A ladder of bounds on the lowest ¹Σ⁺ and ³Σ⁺ levels of two electrons on three charges 1/2 (line with spacings R and 2R, R = 2.5 bohr)

Two electrons move in the continuum around fixed point charges: X(1), X(2) and X(3) lie on a line in that order, with spacings R and 2R, where R = 2.5. In atomic units Ĥ = h₁ + h₂ + 1/r₁₂, with h = −∇²/2 − (1/2)/r_X(1) − (1/2)/r_X(2) − (1/2)/r_X(3). Energies omit the Coulomb energy among the centres, (1/4)/2.5 + (1/4)/5 + (1/4)/7.5 ≈ 0.183. The point group is C∞v, of whose rotations about the z axis only multiples of 45° are used to sort the states. In each of the sectors ¹Σ⁺ (totally symmetric) and ³Σ⁺, the levels are E₀ ≤ E₁ ≤ …, with each multiplet counted once. Enclose E₀.

Bounds are rounded outwards (lower ones and ρ down, upper ones up). Percentage gaps come from the printed numbers.

The simplest bound unites the centres. With the hydrogen-like g_A = −∇²/2 − 1.5/r_A, h = (1/3)g_X(1) + (1/3)g_X(2) + (1/3)g_X(3), so dropping the repulsion and filling each g's shells gives at least −2.25 for singlets (1s²) and −1.40625 for triplets (1s 2s). The states of h below −0.053 are counted by the eigenvalues above 1 of its Birman–Schwinger kernel. Expanding that in 1518 Sturmians, with a bound on the rest, shows that eigenvalue number 31 is at most 0.973, so there are only 30: 10×σ + 6×π + 3×δ + φ. Gaussian orbitals |i⟩ approximate those, and 5×σ + 3×π + δ more allow for correlation. Bounds on their residuals prove h ≥ Σ eᵢ|i⟩⟨i| − 0.053(1 − P), where P projects on all 43. These are the main ones used below, with their radius about the centre of charge, their mean inverse distance from each kind of centre (which shows where they sit) and their e:

orbital | √⟨r²⟩ | ⟨1/r_X(1)⟩ | ⟨1/r_X(2)⟩ | ⟨1/r_X(3)⟩ | e
1σ | 3.07 | 0.50 | 0.57 | 0.18 | −0.4208
2σ | 4.58 | 0.24 | 0.24 | 0.46 | −0.2912
3σ | 5.52 | 0.31 | 0.33 | 0.24 | −0.1969
4σ | 7.4 | 0.19 | 0.18 | 0.16 | −0.1496
5σ | 9.9 | 0.12 | 0.13 | 0.16 | −0.1194
6σ | 12 | 0.13 | 0.14 | 0.11 | −0.0935

¹Σ⁺ has 15·16/2 (σ⊗σ) + 9·10/2 (π⊗π) + 4·5/2 (δ⊗δ) + 1·2/2 (φ⊗φ) = 176 configurations. ³Σ⁺ has 15·14/2 (σ⊗σ) + 9·8/2 (π⊗π) + 4·3/2 (δ⊗δ) = 147 configurations. Without repulsion a configuration has its bare energy, the sum of its e. A state with an electron outside P is only known to lie above −0.4208 − 0.053 = −0.4738, a ceiling on every bound from these orbitals. Bazley's projection restores part of the repulsion: by Cauchy–Schwarz, 1/r₁₂ is at least the operator that is (Q r₁₂ Q)⁻¹ on a set Q of configurations and 0 elsewhere, so that replacement lowers every level.

Alone in Q, a configuration is lifted by 1/⟨r₁₂⟩, which is less than its true ⟨1/r₁₂⟩, while the others stay at their bare energies. The lowest few are:

sector | configuration | bare | ⟨r₁₂⟩ | bare + 1/⟨r₁₂⟩ | ⟨1/r₁₂⟩
¹Σ⁺ | (1σ)² | −0.4208 − 0.4208 = −0.8416 | 3.343 | −0.54 | 0.399
¹Σ⁺ | 1σ 2σ | −0.4208 − 0.2912 = −0.7120 | 5.246 | −0.52 | 0.257
¹Σ⁺ | 1σ 3σ | −0.4208 − 0.1969 = −0.6177 | 5.120 | −0.42 | 0.303
¹Σ⁺ | (2σ)² | −0.2912 − 0.2912 = −0.5824 | 4.930 | −0.38 | 0.294
¹Σ⁺ | 1σ 4σ | −0.4208 − 0.1496 = −0.5704 | 7.204 | −0.43 | 0.185
³Σ⁺ | 1σ 2σ | −0.4208 − 0.2912 = −0.7120 | 6.165 | −0.55 | 0.186
³Σ⁺ | 1σ 3σ | −0.4208 − 0.1969 = −0.6177 | 5.702 | −0.44 | 0.212
³Σ⁺ | 1σ 4σ | −0.4208 − 0.1496 = −0.5704 | 7.306 | −0.43 | 0.159
³Σ⁺ | 1σ 5σ | −0.4208 − 0.1194 = −0.5402 | 10.12 | −0.44 | 0.117
³Σ⁺ | 1σ 6σ | −0.4208 − 0.0935 = −0.5143 | 11.46 | −0.43 | 0.110

With Q made of all configurations of the lowest orbitals (12 s in all), each sector's first two levels are bounded as follows:

orbitals | size of Q in ¹Σ⁺ | E₀ ≥ | E₁ ≥ | size of Q in ³Σ⁺ | E₀ ≥ | E₁ ≥
1 | 1 | −0.7120 | −0.6177 | 0 | −0.7120 | −0.6177
2 | 3 | −0.6177 | −0.5704 | 1 | −0.6177 | −0.5704
3 | 6 | −0.5704 | −0.5678 | 3 | −0.5704 | −0.5496
5 | 7 | −0.5704 | −0.5670 | 3 | −0.5704 | −0.5496
8 | 13 | −0.5669 | −0.5402 | 7 | −0.5494 | −0.5402
13 | 22 | −0.5666 | −0.5143 | 13 | −0.5491 | −0.5143
18 | 47 | −0.5664 | −0.4981 | 34 | −0.5489 | −0.4880
30 | 83 | −0.5663 | −0.4978 | 63 | −0.5487 | ceiling
36 | 121 | −0.5658 | −0.4965 | 97 | −0.5483 | ceiling
43 | 176 | −0.5643 | −0.4944 | 147 | −0.5474 | ceiling

For a normalized ψ of K symmetrized correlated Gaussians, λ = ⟨Ĥ⟩ is an upper bound and r = (Ĥ − λ)ψ is the residual. If λ < ρ ≤ E₁, then (Ĥ − E₀)(Ĥ − ρ) ≥ 0, which gives Temple's E₀ ≥ λ − ‖r‖²/(ρ − λ). Even with half its kinetic energy, h is certified to stay above −0.6. So with T the electrons' kinetic energy and any s > 0, Ĥ + c ≥ (T + s)/2 for c = 1.2 + s/2. Dividing the product by Ĥ + c discounts the residual's short wavelengths, and gives the weighted bound E₀ ≥ λ − μ(ρ + c)/(ρ − λ) for a certified μ ≥ 2⟨r|(T + s)⁻¹|r⟩. Both norms are rounded up far enough to cover the rounding of λ.

¹Σ⁺ has ρ = −0.495, s = 0.2 and c = 1.3:

K | λ | ‖r‖² | μ | Temple's bound | weighted bound | seconds
4 | −0.546 | 0.0570 | 0.0293 | −1.67 | −1.009 | 0.06
8 | −0.5559 | 0.0434 | 0.0129 | −1.269 | −0.7265 | 0.1
16 | −0.5606 | 0.0273 | 0.00344 | −0.977 | −0.6029 | 0.3
32 | −0.56183 | 0.0135 | 0.000665 | −0.764 | −0.56985 | 0.6
64 | −0.56207 | 0.00654 | 9.57×10⁻⁵ | −0.6596 | −0.56322 | 1.4
128 | −0.562101 | 0.00241 | 9.03×10⁻⁶ | −0.5981 | −0.562210 | 4.8
256 | −0.5621041 | 0.000927 | 8.75×10⁻⁷ | −0.5760 | −0.5621146 | 19

In the last row ρ − λ = 0.0671041, so the weighted bound subtracts 8.75×10⁻⁷·0.805/0.0671041 ≤ 0.0000105.

³Σ⁺ has ρ = −0.474, s = 0.2 and c = 1.3:

K | λ | ‖r‖² | μ | Temple's bound | weighted bound | seconds
4 | −0.536 | 0.0545 | 0.0200 | −1.416 | −0.803 | 0.05
8 | −0.5425 | 0.0392 | 0.00778 | −1.115 | −0.6364 | 0.1
16 | −0.5453 | 0.0244 | 0.00210 | −0.888 | −0.5697 | 0.2
32 | −0.54615 | 0.0127 | 0.000407 | −0.723 | −0.55081 | 0.5
64 | −0.546293 | 0.00513 | 5.25×10⁻⁵ | −0.6173 | −0.546893 | 1.5
128 | −0.5463122 | 0.00189 | 4.82×10⁻⁶ | −0.5725 | −0.5463673 | 5.0
256 | −0.54631380 | 0.000719 | 4.90×10⁻⁷ | −0.55626 | −0.54631940 | 19

In the last row ρ − λ = 0.07231380, so the weighted bound subtracts 4.90×10⁻⁷·0.826/0.07231380 ≤ 0.00000560.

Here are the lower bounds together. In brackets is each one's gap to the best upper bound, relative to the ionization energy (the ion's ground energy, from a separate trial function, less this level's upper bound: −0.420 + 0.562 = 0.142 for ¹Σ⁺, −0.420 + 0.546 = 0.126 for ³Σ⁺).

method | ¹Σ⁺ | ³Σ⁺
united centres | −2.25 (1189%) | −1.407 (683%)
bare | −0.8416 (197%) | −0.7120 (131%)
Bazley, one configuration | −0.7120 (106%) | −0.6177 (57%)
Bazley, 43 orbitals | −0.5643 (1.5%) | −0.5474 (0.86%)
Temple | −0.5760 (9.8%) | −0.55626 (7.9%)
weighted | −0.5621146 (0.0074%) | −0.54631940 (0.0044%)
E₀ ∈ | [−0.5621146, −0.5621041] | [−0.54631940, −0.54631380]

³Σ⁺ − ¹Σ⁺ is in [0.01578470, 0.01580080], and the first row whose bound on ³Σ⁺ proves that order is "Bazley, 43 orbitals". Adding at most 0.184 for the centres puts ¹Σ⁺ below −0.378, at least 0.128 below separated centres with one 1s electron on a charge 1/2 and one 1s electron on another charge 1/2 (−1/8 − 1/8 = −0.25), which is not the only way to break up. Adding at most 0.184 for the centres puts ³Σ⁺ below −0.362, at least 0.112 below separated centres with one 1s electron on a charge 1/2 and one 1s electron on another charge 1/2. The lowest triplet is ³Σ⁺, as the same methods give at least −0.4738 in every other sector. The last trial functions have these means, which are not bounds (Σ runs over the electrons, and equivalent centres are averaged):

state | kinetic energy | r₁₂ | 1/r₁₂ | Σ1/r_X(1) | Σ1/r_X(2) | Σ1/r_X(3)
¹Σ⁺ | 0.298 | 6.55 | 0.181 | 0.722 | 0.770 | 0.590
³Σ⁺ | 0.346 | 7.43 | 0.149 | 0.708 | 0.710 | 0.664